Beyond T2 with three-electron density matrices: diborylacetylene (H₂BCCBH₂), (6e, 8o)

The model geometry is D2d, with these bond lengths in Å: B1–C1, B2–C2 1.49; C1–C2 1.24; B1–H1, B1–H2, B2–H3, B2–H4 1.20. Angles: B1–C1–C2 180°, C1–C2–B2 180°, H1–B1–C1 120°. Dihedral: H1–B1–B2–H3 90°. H is the Coulomb Hamiltonian of 6 electrons in the 8 natural orbitals of a ¹A₁ CASSCF/cc-pVDZ solution, with 10 inner orbitals (8 a₁, 1 b₁, 1 b₂) kept full. This finite model is defined by its integrals in double precision, and its lower bounds say nothing about the continuum.

Orbitals (C2v labels; main atomic weights; outer means beyond the valence shells):
1 (a₁): σ(C1–C2); C 2p 68%, C 2s 30%
2 (b₁): π(C1–C2); C1 2p 54%, C2 2p 39%
3 (b₂): π(C1–C2); C2 2p 54%, C1 2p 39%
4 (b₁): π*(C1–C2); C2 2p 57%, C1 2p 37%
5 (b₂): π*(C1–C2); C1 2p 57%, C2 2p 37%
6 (a₁): σ*(C1–C2); C 2s 64%, C 2p 33%
7 (b₁), 8 (b₂): partly outer

The determinant Φ with occupations |22200000⟩ lies at −127.3675 hartree. E is H's lowest singlet eigenvalue, in millihartree (mEh) from there, and −E will be called the correlation energy. How much of the gap that the two-electron conditions leave do the four three-electron conditions close, and which of them matter?

Energy bounds are rounded outwards (lower ones down, upper ones up). The gaps and percentages that follow come from the printed numbers, except the last sentence's shares, which are rounded to add up to 100%.

⟨H⟩ is linear in the one- and two-electron density matrices (the moments), so its minimum under conditions that every state obeys is a lower bound, here certified in interval arithmetic. The minimizing moments are called the optimum. With annihilators a, occupations n = a†a and their total N, ⟨B†B⟩ ≥ 0 for any linear combination B of monomials aa (D), a†a† (Q) or a†a (G). For aaa (T1) or a†aa (T2), the three-electron terms cancel in ⟨B†B + BB†⟩ ≥ 0. The moments are spin-invariant, and obey the sum rules ⟨X(N − 6)⟩ = ⟨XS_z⟩ = 0 for X = 1 or a†a.

Full CI (326 ¹A₁ functions) gives a state Ψ with the leading weights |22200000⟩ 0.928, |21111000⟩ 0.018, |20220000⟩ 0.015, |22002000⟩ 0.015, |11210100⟩ 0.0054, |12101100⟩ 0.0054. Ψ proves E ≤ −112.9848 and is numerically exact, so a lower bound's gap to that is its own slack. With two-electron moments alone:
conditions | E ≥ | gap | gap over −E | seconds
DQG | −124.05 | 11.0652 | 9.8% | 0.2
DQG+T1 | −119.80 | 6.8152 | 6.0% | 0.4
DQG+T1+T2 | −113.615 | 0.6302 | 0.56% | 2.1

T1 and T2 each ask only that a sum of two squares be positive. With three-electron moments as further unknowns, each square can be held positive alone: ⟨B†B⟩ ≥ 0 for B of type aaa (D3) and a†a†a† (Q3), which add up to T1, and a†aa (E3) and a†a†a (F3), which add up to T2. The sum rules, now also with X = a†a†aa, tie the 20 electron triples to the 15 pairs. The unknowns grow from 337 to 4,431, and the new conditions are matrices of these sizes, by spatial symmetry.
operators | a₁ | a₂ | b₁ | b₂
D3, Q3, spin 1/2 | 38 | 36 | 47 | 47
D3, Q3, spin 3/2 | 12 | 18 | 13 | 13
E3, F3, spin 1/2 | 116 | 108 | 144 | 144
E3, F3, spin 3/2 | 50 | 54 | 60 | 60

Each line below adds some of them to DQG+T1+T2. An eigenvalue is the least value of a condition's mean square over B with coefficients of norm 1, and the last column has those below −10⁻⁵ of the conditions left out, at the optimum found. That optimum is uncertified. Its three-electron moments do not enter ⟨H⟩ and need not be unique, so one violated inequality can sometimes be mended at no cost, even where the whole condition cannot.
added | E ≥ | gap over −E | share of the DQG+T1+T2 gap closed | seconds | eigenvalues
D3 and Q3 | −113.615 | 0.56% | 0% | 68 | E3 −0.0059, F3 −0.0061
E3 | −113.0563 | 0.063% | 89% | 66 | D3 −0.00001, Q3 −0.00013, F3 −0.00044
F3 | −113.276 | 0.26% | 54% | 62 | D3 −0.0012, E3 −0.0019
E3 and F3 | −113.0213 | 0.032% | 94% | 75 | D3 −0.00001
all four | −113.0193 | 0.031% | 95% | 80 | –

With D3 and Q3, the optimum violates F3, for example on orbitals 1 [σ(C1–C2)], 2, 3 [π(C1–C2)], 4, 5 [π*(C1–C2)] and 6 [σ*(C1–C2)]. Take B₁ = a†₁↑a†₆↑a₁↓, B₂ = a†₁↑a†₃↑a₅↓ and B₃ = a†₁↑a†₂↑a₄↓.
rounded mean of | Ψ | optimum
B₁†B₁ = (1−n₁↑)n₁↓(1−n₆↑) = n₁↓ − n₁↑n₁↓ − n₁↓n₆↑ + n₁↑n₁↓n₆↑ | 0.00087 | 0.00088
B₂†B₂ = (1−n₁↑)(1−n₃↑)n₅↓ | 0.00035 | 0.00010
B₃†B₃ = (1−n₁↑)(1−n₂↑)n₄↓ | 0.00035 | 0.00010
B₁†B₂ = −(1−n₁↑)a†₁↓a†₃↑a₆↑a₅↓ | −0.00024 | −0.00024
B₁†B₃ = −(1−n₁↑)a†₁↓a†₂↑a₆↑a₄↓ | 0.00024 | 0.00024
B₂†B₃ = −(1−n₁↑)a†₂↑a†₅↓a₄↓a₃↑ | −0.00005 | 0.00015
For B = B₁ + 2B₂ − 2B₃, the last column gives ⟨B†B⟩ = 0.00088 + 4×0.00010 + 4×0.00010 − 4×0.00024 − 4×0.00024 − 8×0.00015 = −0.00144, against 0.00215 in Ψ. T2 lets this pass, because the optimum's ⟨BB†⟩ is about 7.5, which makes up for it. Imposing this 3×3 block alone gains next to nothing.

With E3, the optimum violates F3, for example on orbitals 1 [σ(C1–C2)], 2 [π(C1–C2)] and 4 [π*(C1–C2)]. Take B₁ = a†₁↑a†₄↑a₄↓ and B₂ = a†₁↑a†₂↑a₂↓.
rounded mean of | Ψ | optimum
B₁†B₁ = (1−n₁↑)(1−n₄↑)n₄↓ = n₄↓ − n₁↑n₄↓ − n₄↑n₄↓ + n₁↑n₄↑n₄↓ | 0.002021 | 0.002021
B₂†B₂ = (1−n₁↑)(1−n₂↑)n₂↓ | 0.000656 | 0.000581
B₁†B₂ = (1−n₁↑)a†₂↑a†₄↓a₄↑a₂↓ | −0.001106 | −0.001103
In the last column the cross term's size exceeds the Cauchy–Schwarz limit √(0.002021×0.000581) = 0.001084. For B = B₁ + 2B₂, ⟨B†B⟩ = 0.002021 + 4×0.000581 − 4×0.001103 = −0.000067, against 0.000221 in Ψ. T2 lets this pass, because the optimum's ⟨BB†⟩ is about 0.023, which makes up for it. Imposing this 2×2 block alone gains next to nothing.

With F3, the optimum violates E3, for example on orbitals 2, 3 [π(C1–C2)], 6 [σ*(C1–C2)] and 7, 8 [partly outer]. Take B₁ = a†₆↓a₃↑a₂↑ and B₂ = a†₆↓a₈↑a₇↑.
rounded mean of | Ψ | optimum
B₁†B₁ = n₂↑n₃↑(1−n₆↓) = n₂↑n₃↑ − n₂↑n₃↑n₆↓ | 0.93533 | 0.93499
B₂†B₂ = (1−n₆↓)n₇↑n₈↑ | 0.00070 | 0.00039
B₁†B₂ = (1−n₆↓)a†₂↑a†₃↑a₈↑a₇↑ | 0.02519 | 0.02544
In the last column the cross term's size exceeds the Cauchy–Schwarz limit √(0.93499×0.00039) = 0.01910. For B = B₁ − 26B₂, ⟨B†B⟩ = 0.93499 + 676×0.00039 − 52×0.02544 = −0.12425, against 0.09865 in Ψ. T2 lets this pass, because the optimum's ⟨BB†⟩ is about 5.9, which makes up for it. Imposing this 2×2 block alone gains next to nothing.

The optima can be compared with Ψ. In this selection, n with no arrow counts both spins, and S is an orbital's spin.
rounded mean of | Ψ | all four | DQG+T1+T2 | DQG
n₁ | 1.981 | 1.981 | 1.981 | 1.975
n₂, n₃ | 1.934 | 1.934 | 1.933 | 1.925
n₄, n₅ | 0.058 | 0.058 | 0.059 | 0.067
n₆ | 0.017 | 0.017 | 0.017 | 0.020
n₇, n₈ | 0.009 | 0.009 | 0.009 | 0.011
a†₄↑a†₄↓a₂↓a₂↑ | −0.123 | −0.123 | −0.124 | −0.130
a†₆↑a†₆↓a₁↓a₁↑ | −0.046 | −0.046 | −0.046 | −0.046
a†₇↑a†₇↓a₂↓a₂↑ | −0.044 | −0.044 | −0.044 | −0.047
S₂·S₄ | −0.015 | −0.015 | −0.014 | −0.015
S₂·S₃ | −0.007 | −0.007 | −0.008 | −0.006

So −113.0193 ≤ E ≤ −112.9848. The three-electron conditions divide the gap by about 0.6302/0.0345 = 18, for 38 times the run time. What is left is the sum of the certificate's squares in Ψ. In the one found, before rounding, E3 holds 71%, F3 holds 24% and D3 holds 5%.